Exactly solvable pieces for the SU(6) Heisenberg model on the bilayer Union Jack lattice, J = (1, 1, 1, 1)

SU(6) spins, each with six colours, sit on the infinite bilayer Union Jack lattice. Its 2D cell has four sites (A1, A2, B1, B2), and A1(1,0) is A1 shifted by (1,0) cells. Each cell's 14 bonds form four symmetry classes:
class 1, J₁ = 1: A1–A1(1,0), A1–A1(0,1), A2–A2(1,0), A2–A2(0,1) (in a layer, making separate nets)
class 2, J₂ = 1: A1–B1, A1–B1(−1,0), A1–B1(0,−1), A1–B1(−1,−1), A2–B2, A2–B2(−1,0), A2–B2(0,−1), A2–B2(−1,−1) (in a layer, making separate nets)
class 3, J₃ = 1: A1–A2 (rungs, making dimers)
class 4, J₄ = 1: B1–B2 (rungs, making dimers)
H = Σ J Pᵢⱼ counts each bond once, and Pᵢⱼ swaps two sites' colours. Bound the ground-state energy per site, e.

Decimal bounds are rounded outwards (lower ones down, upper ones up). Gaps and percentages come from the printed numbers.

Let pₖ be the mean of ⟨P⟩ over class k. The classes have 1, 2, 1/4 and 1/4 bonds per site, so e = p₁ + 2p₂ + (1/4)p₃ + (1/4)p₄. An operator inequality on a small piece, averaged over its symmetry copies, constrains p₁, p₂, p₃ and p₄ in any state. Minimizing e under such constraints gives a lower bound. A piece's sites are numbered as listed. The sum C of all swaps within a set equals Σ (column − row) over the boxes of its Young diagram, which has at most six rows, and subsets' diagrams combine by the Littlewood–Richardson rule. Diagrams are given by row lengths, in the order of the C terms.

Single bonds allow −1 ≤ p₁, p₂, p₃, p₄ ≤ 1, so e ≥ −7/2, with the optimum p = (−1, −1, −1, −1).

Stars.
(a) On the nine-arm star {A1, A2, B1, A1(1,0), A1(−1,0), A1(0,1), A1(0,−1), B1(−1,0), B1(0,−1), B1(−1,−1)}, P₁₂+P₁₃+P₁₄+P₁₅+P₁₆+P₁₇+P₁₈+P₁₉+P₁,₁₀ = C(1…10) − C(2…10) has minimum −5, at [2⁴,1,1] [2⁴,1] (C = −17, −12), [3,2,2,1³] [3,2,2,1,1] (C = −13, −8), [3,3,1⁴] [3,3,1³] (C = −11, −6) and others, and next −4. Its bonds 1–4, 1–5, 1–6, 1–7 (class 1), 1–3, 1–8, 1–9, 1–10 (class 2) and 1–2 (class 3) give 4p₁ + 4p₂ + p₃ ≥ −5, which the last optimum's −9 violates.
By p₂ ≥ −1, p₄ ≥ −1 and (a), e = p₂ + (1/4)p₄ + (1/4)(4p₁ + 4p₂ + p₃) ≥ −1 − 1/4 − 5/4 = −5/2, now at p = (−1/4, −1, 0, −1).

Simplices gain nothing, as p = (−1/4, −1, 0, −1) still satisfies the one inequality kept for these pieces: p₁ + 2p₂ ≥ −3, from equal weights on the triangle {A1, B1, A1(0,1)}.

Complete multipartite pieces gain nothing, as p = (−1/4, −1, 0, −1) still satisfies all 6 inequalities kept for these pieces, which aren't listed here.

Pieces with weighted inner bonds.
(b) On the triangle {B1, A1, A1(1,0)}, 2(P₁₂+P₁₃) − P₂₃ = 2C(1…3) − 3C(2,3) has minimum −3, at [1³] [1,1] (C = −3, −1) and [2,1] [2] (C = 0, 1), and next 3, for example at [2,1] [1,1] (C = 0, −1). Its bonds 2–3 (class 1) and 1–2, 1–3 (class 2), counted with their weights, give −p₁ + 4p₂ ≥ −3, which the last optimum's −15/4 violates.
The new optimum also rests on a piece of an earlier kind.
(c) On the eight-arm star {A1, B1, A1(1,0), A1(−1,0), A1(0,1), A1(0,−1), B1(−1,0), B1(0,−1), B1(−1,−1)}, P₁₂+P₁₃+P₁₄+P₁₅+P₁₆+P₁₇+P₁₈+P₁₉ = C(1…9) − C(2…9) has minimum −5, at [2³,1³] [2³,1,1] (C = −15, −10), [3,2,1⁴] [3,2,1³] (C = −12, −7) and [4,1⁵] [4,1⁴] (C = −9, −4), and next −4. Its bonds 1–3, 1–4, 1–5, 1–6 (class 1) and 1–2, 1–7, 1–8, 1–9 (class 2) give 4p₁ + 4p₂ ≥ −5, which the last optimum's −5 just meets.
By p₄ ≥ −1, (c), (a) and (b), e = (1/4)p₄ + (1/20)(4p₁ + 4p₂) + (1/4)(4p₁ + 4p₂ + p₃) + (1/5)(−p₁ + 4p₂) ≥ −1/4 − 1/4 − 5/4 − 3/5 = −47/20, now at p = (−2/5, −17/20, 0, −1).

Trial states give upper bounds.
A group of n sites, antisymmetrized in n colours, has P = −1 inside. Between groups of n and m sites with s colours in common, ⟨P⟩ = s/(nm).
Colour {A1, B1, A1(0,1), B1(−1,0), A1(−1,1)} with 1,2,3,4,5, {A2, A2(−1,0), B2(−1,0), A2(−1,1), B2(−1,−1)} with 1,2,3,4,6 and {B1(0,2), B2(0,2)} with 5,6, and repeat by (1,1) and (1,−2). Then p₁ = (4 × (−1) + 8 × 1/5)/12 = −1/5, p₂ = (10 × (−1) + 8 × 1/10 + 6 × 1/5)/24 = −1/3, p₃ = 4/25 and p₄ = (−1 + 2 × 4/25)/3 = −17/75, so e ≤ −53/60 < −0.8833.
Colour {A1, B1, A1(0,1), B1(−1,0), A1(−1,1), B1(−1,1)} with 1,2,3,4,5,6 and {A2, B2, A2(1,0), A2(0,1), B2(−1,0), B2(0,−1)} with 1,2,3,4,5,6, and repeat by (1,1) and (1,−2). Then p₁ = (4 × (−1) + 8 × 1/6)/12 = −2/9, p₂ = (14 × (−1) + 10 × 1/6)/24 = −37/72, p₃ = 1/6 and p₄ = 1/6, so e ≤ −7/6 < −1.1666.
Random colours have e = 7/12, and the second state gains 7/4 on that.

Each row keeps the pieces above it, except in the last column. Gaps run from the exact fractions above to the −7/6 of the second state, relative to that gain.
pieces added | inequalities kept for these pieces (the strongest for each left side) | e ≥ | gap | e ≥ from these and single bonds
single bonds | 8 | −3.5000 | 133% | −3.5000
stars | 23 | −2.5000 | 76% | −2.5000
simplices | 1 | −2.5000 | 76% | −3.5000
complete multipartite pieces | 6 | −2.5000 | 76% | −3.5000
pieces with weighted inner bonds | 62 | −2.3500 | 68% | −3.5000
Of the inequalities kept in all rows together, 88 aren't printed above, as no bound in the table needs them.

So −2.3500 ≤ e ≤ −1.1666. The second state leaves slack 7/6 in p₄ ≥ −1, 37/18 in (c), 20/9 in (a) and 7/6 in (b). Multiplied by 1/4, 1/20, 1/4 and 1/5, that is 25%, 9%, 47% and 20% of the gap of 71/60 (101% in all, owing to rounding). With e ≤ −7/6, single bonds and the lettered inequalities force p₁ ≤ 0.556; −0.850 ≤ p₂ ≤ 0.167.

With unweighted pieces alone, the bound depends on the number of colours as follows:
colours | inequalities that decide | e ≥
2 | 4p₂ + p₄ ≥ −1 (five-arm star); 4p₁ + 4p₂ + p₃ ≥ −1 (nine-arm star) | −1/2
3 | 4p₂ + p₄ ≥ −2 (five-arm star); 4p₁ + 4p₂ + p₃ ≥ −2 (nine-arm star) | −1
4 | 4p₂ + p₄ ≥ −3 (five-arm star); 4p₁ + 4p₂ + p₃ ≥ −3 (nine-arm star) | −3/2
5 | 4p₂ + p₄ ≥ −4 (five-arm star); 4p₁ + 4p₂ + p₃ ≥ −4 (nine-arm star) | −2
6 | p₂ ≥ −1 (bond); p₄ ≥ −1 (bond); 4p₁ + 4p₂ + p₃ ≥ −5 (nine-arm star) | −5/2
8 | p₂ ≥ −1 (bond); p₄ ≥ −1 (bond); 4p₁ + 4p₂ + p₃ ≥ −7 (nine-arm star) | −3